Closed-walk bounds for the Γ-matrix Kitaev model on the stacked ruby lattice, K = (3, 2, 3)

Eight-level systems, each with seven anticommuting Hermitian matrices Γ that square to 1, sit on the infinite stacked ruby lattice (identical layers directly above each other). Its 3D cell has six sites (A1 to A6), and A4(0,1,0) is A4 shifted by (0,1,0) cells. Each cell's 18 bonds form three symmetry classes:
class 1, K₁ = 3: A1–A3, A1–A6, A2–A4, A2–A5, A3–A6, A4–A5 (in a layer, making triangles)
class 2, K₂ = 2: A1–A2, A1–A4(0,1,0), A2–A3(−1,0,0), A3–A5(0,1,0), A4–A6(−1,0,0), A5–A6 (in a layer, making hexagons)
class 3, K₃ = 3: A1–A1(0,0,1), A2–A2(0,0,1), A3–A3(0,0,1), A4–A4(0,0,1), A5–A5(0,0,1), A6–A6(0,0,1) (between layers, making chains)
A site uses a different Γ for each of its bonds in H = Σ K ΓᵢΓⱼ. Bound the ground-state energy per site, e, without assuming a flux sector.

Bounds are rounded outwards (lower ones down, upper ones up). Gaps come from the printed bounds.

Kitaev's mapping turns H into free Majorana fermions with conserved bond signs uᵢⱼ = −uⱼᵢ = ±1. For the best signs, e = −⟨|ε|⟩/2, averaged over the eigenvalues ε of Mᵢⱼ = iKuᵢⱼ. Row sums show |ε| ≤ 16. The moments μₙ = ⟨εⁿ⟩ count closed walks, and odd loops cancel against their reverses. Let w₁, w₂, w₃ be the mean product of iu around these loops, from −1 (π flux) to 1:
w₁: A1–A3–A3(0,0,1)–A1(0,0,1), six squares a cell
w₂: A1–A2–A2(0,0,1)–A1(0,0,1), six squares a cell
w₃: A1–A2–A5–A6, three squares a cell
With ΣK² = 44 at A1,
  μ₂ = 44
  μ₄ = 3516 + 648w₁ + 288w₂ + 144w₃
  μ₆ = 336566 + 136080w₁ + 64800w₂ + 32400w₃ + 64064v
where −1 ≤ v ≤ 1 averages the 88 further loops a cell that 6 steps can trace.

Cauchy–Schwarz gives e ≥ −√μ₂/2 ≥ −3.3167. An even polynomial that touches t = |ε| from above at 6 and 9 uses more:
  813564 + 47223t² − 288t⁴ + t⁶ − 364500t = (t − 6)²(t − 9)²(279 + 30t + t²) ≥ 0.
Averaging gives 364500⟨|ε|⟩ ≤ 2215334 − 50544w₁ − 18144w₂ − 9072w₃ + 64064v, which is at most 2357158, at w₁ = −1, w₂ = −1, w₃ = −1 and v = 1. So e ≥ −1178579/364500 > −3.2335.

For a trial sector, take u = 1 along each bond as listed, but −1 on A2–A4, A2–A5, A4–A5, A1–A2, A6–A6(0,0,1), A1(0,0,1)–A3(0,0,1), A1(0,0,1)–A4(0,1,1), A2(0,0,1)–A3(−1,0,1), A3(0,0,1)–A5(0,1,1) and A6(0,0,1)–A6(0,0,2), repeated by (1,0,0), (0,1,0) and (0,0,2). Then w₁ = −1, w₂ = −1 and w₃ = −1, and this sector has μ₄ = 2436 and μ₆ = 151798. Hölder's inequality gives e ≤ −√(μ₂³/μ₄)/2 ≤ −2.9567, and polynomials under |ε| of degree 8 and 32 give −3.1226 and −3.1778. An uncertified band sum is −3.1789.

Any even polynomial above |ε| on [0, 16] bounds e from below once every loop is given its worst flux. A linear program picks one of each degree, and Sturm's theorem checks it. The last two columns describe the uncertified optimum, and like the gap they use the loop relations.
degree | loop types | e ≥ | with loop relations | relative gap to −3.1778 | touches at t | w₁, w₂, w₃
2 | 0 | −3.3167 | −3.3167 | 4.4% | 6.6 | –
4 | 3 | −3.2791 | −3.2791 | 3.2% | 6.5, 16.0 | −1, −1, −1
6 | 14 | −3.2327 | −3.2016 | 0.75% | 4.8, 8.3 | −0.99, −0.99, −0.99
8 | 70 | −3.2327 | −3.1983 | 0.65% | 4.6, 8.1, 16.0 | −1, −1, −1
10 | 575 | −3.2327 | −3.1889 | 0.35% | 4.1, 7.6, 10.2 | −0.99, −0.99, −0.99
The 14167 loop relations at degree 10 are among the linear inequalities that follow when two loops' signs fix that of a third.

The best lower bound is the table's entry for degree 10 with loop relations, from a separate polynomial that isn't printed. So −3.1889 ≤ e ≤ −3.1778. At degree 10 with the loop relations, w₁ ≥ −0.88 would force e ≥ −3.1777, so over 94% of those squares have π flux; and w₂ ≥ −0.78 would force e ≥ −3.1773, so over 89% of those squares have π flux; and w₃ ≥ −0.56 would force e ≥ −3.1777, so over 78% of those squares have π flux.